Bottom of the lowest band, from local energies, in a hexagonal lattice with space group P6mm

A particle in the infinite continuum has H = −∇² + V, where

V = −C₁ − C₂
C₁ = sin z
C₂ = [cos x + cos y + cos(x − y)] cos z

The coordinates are the phases bᵢ·r of the cell's reciprocal basis, so ∇² = ∂x² + ∂x∂y + ∂y² + 0.5∂z², with energies in units of ħ²b₁²/2m. Reciprocal vectors G = (h, j, l) have integer entries, and |G|² = h² + hj + j² + 0.5l². Bound the least energy E₀, which is measured from V's mean.

Bounds are rounded outwards (lower ones down, upper ones up). Percentages come from the printed numbers.

Term by term V ≥ −(1×1 + 1×3) = −4, and subdividing the cell proves V ≥ v = −3.17. To improve on E₀ ≥ −3.17, write H = (∇ + ∇S)†·(∇ + ∇S) + ε, with S real and periodic. Here ε = V + ∇²S − |∇S|² is the local energy of exp(−S). The first term is nonnegative and annihilates exp(−S), so min ε ≤ E₀ ≤ max ε (Barta).

Build S from C₁ and C₂. Each symmetrized wave C below has −∇²C = tC, so its coefficient in ∇Cᵢ·∇Cⱼ is that in CᵢCⱼ times (tᵢ + tⱼ − t)/2.

wave | t | size at most
C₁ | 0.5 | 1
C₂ | 1.5 | 3
C₃ = cos x + cos y + cos(x − y) | 1 | 3
C₄ = cos 2z | 2 | 1
C₅ = cos(2x − y) + cos(x − 2y) + cos(x + y) | 3 | 3
C₆ = [cos x + cos y + cos(x − y)] cos 2z | 3 | 3
C₇ = [cos x + cos y + cos(x − y)] sin 2z | 3 | 3
C₈ = cos 2x + cos 2y + cos(2x − 2y) | 4 | 3
C₉ = [cos(2x − y) + cos(x − 2y) + cos(x + y)] cos 2z | 5 | 3
C₁₀ = [cos 2x + cos 2y + cos(2x − 2y)] cos 2z | 6 | 3

C₁² = 1/2 − (1/2) C₄, so |∇C₁|² = 1/4 + (1/4) C₄
C₁C₂ = (1/2) C₇, so ∇C₁·∇C₂ = −(1/4) C₇
C₂² = 3/4 + (1/2) C₃ + (3/4) C₄ + (1/2) C₅ + (1/2) C₆ + (1/4) C₈ + (1/2) C₉ + (1/4) C₁₀, so |∇C₂|² = 9/8 + (1/2) C₃ + (3/8) C₄ − (1/8) C₈ − (1/2) C₉ − (3/8) C₁₀

For S = s₁C₁ + s₂C₂, ε has mean −0.25 s₁² − 1.125 s₂², and its terms include C₁ times −1 − 0.5 s₁ and C₂ times −1 − 1.5 s₂.

The coefficients −2 and −2/3 would make ∇²S cancel V. Tuned for a term-by-term estimate, S = −0.38 C₂ gives
ε = −0.16245 − C₁ − 0.43 C₂ − 0.0722 C₃ − 0.05415 C₄ + 0.01805 C₈ + 0.0722 C₉ + 0.05415 C₁₀.
The waves add up to at most 2.9940 in size, so E₀ ≥ −3.157.

Tuned for the true minimum, S = −0.67 C₁ − 0.4 C₂ gives
ε = −0.292225 − 0.665 C₁ − 0.4 C₂ − 0.08 C₃ − 0.172225 C₄ + 0.134 C₇ + 0.02 C₈ + 0.08 C₉ + 0.06 C₁₀.
At (0, 0, 0), ε ≈ −1.424, and subdivision proves −1.446 ≤ ε ≤ 1.38 everywhere.

Since min ε is concave in S, it can be maximized numerically, and then proved by subdivision. The listed waves join S in order of their terms' sizes in the last ε above. The shortfall is measured from the upper end of −0.9708 ≤ E₀ ≤ −0.9707, which Ritz's method and a Schur complement give in 843 fully symmetric functions (the ground state is positive, so it has that symmetry).

waves in S | rounded coefficients of C₁, C₂ | E₀ ≥ | relative shortfall | time
C₁ and C₂ | −0.68, −0.40 | −1.441 | 48% | 71 ms
+ C₃, C₇ | −0.33, −0.36 | −1.335 | 38% | 0.1 s
+ C₄, C₉, C₁₀ | −0.75, −0.50 | −1.155 | 19% | 3.1 s
+ C₅, C₆, C₈ | −0.76, −0.50 | −1.107 | 14% | 3.1 s
+ 10 more from the previous row's ε | −0.79, −0.59 | −1.051 | 8.3% | 0.8 s

Second-order perturbation theory gives −1²×(1/2)/0.5 − 1²×(3/4)/1.5 ≈ −1.500, which is provably too low, by about 55% of |E₀|.

Scale V by λ, and compare the first row's bound and relative shortfall with those of the Schur complement on the 6 functions of least t, which lowers λV among the rest to a floor proved afresh for each λ. Barta's bounds use the unrounded coefficients.

λ | E₀ at most | floor of λV | rounded coefficients in S | Barta | Schur
0.25 | −0.08549 | −0.791 | −0.33, −0.14 | −0.1789 (109%) | −0.08611 (0.73%)
1 | −0.9707 | −3.17 | −0.68, −0.40 | −1.441 (48%) | −1.596 (64%)
4 | −7.80 | −12.7 | −1.3, −0.97 | −8.50 (9.0%) | −12.45 (60%)
16 | −40.59 | −50.6 | −2.4, −2.1 | −41.50 (2.2%) | −57.3 (41%)

Barta's bound is the higher only at λ = 1, 4 and 16.